Ground-state energy of a 6:1 mixture of vortices with Z = 3 and 4 in 2 dimensions

Classical vortices of the species P and Q, with charges Z = 3 and 4, fill a plane in the proportions 6:1. The pair energy is −Z_i Z_j ln r. A rigid background of charge density −1 neutralizes them, so a formula unit takes the area 22. Bound E₀, the infimum of the energy per formula unit P₆Q over all periodic arrangements, with any cell.

Bounds are rounded outwards (lower ones down, upper ones up). Gaps and other differences come from the printed bounds.

Spread each charge over a disc of radius a. That can only lower the repulsions, and the smeared system's field energy is nonnegative. Undoing the self-energy and the change in the background's attraction leaves (Z²/2)(ln a − 1/4) − πZa²/4 per particle (Onsager, Lieb and Narnhofer). With one radius for all, the best area is ΣZ²/ΣZ = 70/22, so a = 1.006 and E₀ ≥ −26.028 (bounds use the unrounded a). It's better to let each cover just the background that it neutralizes, which gives Z²(½ ln a − 3/8):
species | a | bound per particle | number
P | 0.97721 | −3.4787646 | 6
Q | 1.1284 | −5.0337421 | 1
The sum is E₀ ≥ −25.9064.

Neutral crystals can coexist as thick slabs, and their energies add. The table gives Ewald energies per particle. It has the pure crystals and the best compounds tried (overall or for this composition), whose free parameters are tuned within a range.
formula | structure type | if unmixed | change | value, at most
P | triangular | – | – | −3.4731507
Q | triangular | – | – | −5.0237619
PQ₂ | centred honeycomb | −4.5068915 | 0.010 | −4.4968678
PQ₂ | double rows (b/a = 4.93) | −4.5068915 | 0.013 | −4.4937318
P₂Q | centred honeycomb | −3.9900211 | 0.0065 | −3.9835247
PQ₃ | centred kagome | −4.6361091 | 0.019 | −4.6175631
P₆Q | triangles in triangles | −3.6946666 | 0.87 | −2.8240922
The lowest combination with the right composition is 6 P + Q, with E ≤ −25.862666. This state is 0.043734 above the better smearing bound. Overlaps account (from unrounded values) for 9.7% (P–P) and 2.9% (Q–Q), and field energy for the rest.

More generally, replace each pair energy by a smooth h_ij(r) that is no larger. If the matrix of Fourier transforms ĥ_ij(k) is positive semidefinite, the sum of h over all pairs and self-pairs is a sum of squares over k, so keeping k = 0 alone gives E₀ ≥ [Σ n_i n_j ∫(h_ij − v_ij)/22 − Σ n_i h_ii(0)]/2, where n = 6, 1 and v_ij is the true pair energy. A semidefinite program takes h_ij as a Gaussian-smoothed pair energy plus a polynomial in r² times a Gaussian, and interval arithmetic verifies it. Its dual is the relaxed optimum, a set of neighbour shells (uncertified, and counted only above 0.02 neighbours) that no crystal need have. The uniform discs aren't among these functions, which is why a low degree can do worse. The table has the nearest shell of each kind of pair. Gaps are relative to ΣZ² = 70, the coupling of a formula unit.
method | P around P | Q around P | Q around Q | lower bound | gap | seconds (per Gaussian width)
one radius | – | – | – | −26.028 | 0.24% | –
own radii | – | – | – | −25.9064 | 0.062% | –
degree 3 | 5.53 at 1.88 | 0.78 at 2.03 | 1.82 at 2.18 | −25.9254 | 0.090% | 0.1
degree 7 | 5.24 at 1.86 | 0.73 at 2.01 | 2.06 at 2.16 | −25.86887 | 0.0089% | 0.2
degree 15 | 4.84 at 1.86 | 1.07 at 2.01 | 0.1 at 2.16 | −25.86378 | 0.0016% | 0.5
degree 25 | 4.82 at 1.86 | 1.09 at 2.01 | 1.44 at 3.57 | −25.863575 | 0.0013% | 1.1
So −25.863575 ≤ E₀ ≤ −25.862666. For comparison, P has 6 P around P at 1.86; Q has 6 Q around Q at 2.15.

Do the species mix? For one species with Z = 1 at density 1, the same method proves an energy ε of at least −0.660558716 per particle. By scaling, a fully separated state, whatever its crystals, has E ≥ Σ n Z²(ε + ¼ ln Z) ≥ −25.862667, and the pure crystals above give E ≤ −25.862666. No trial state here is below −25.862667, so the bounds only show that mixing saves at most 0.000909 per formula unit.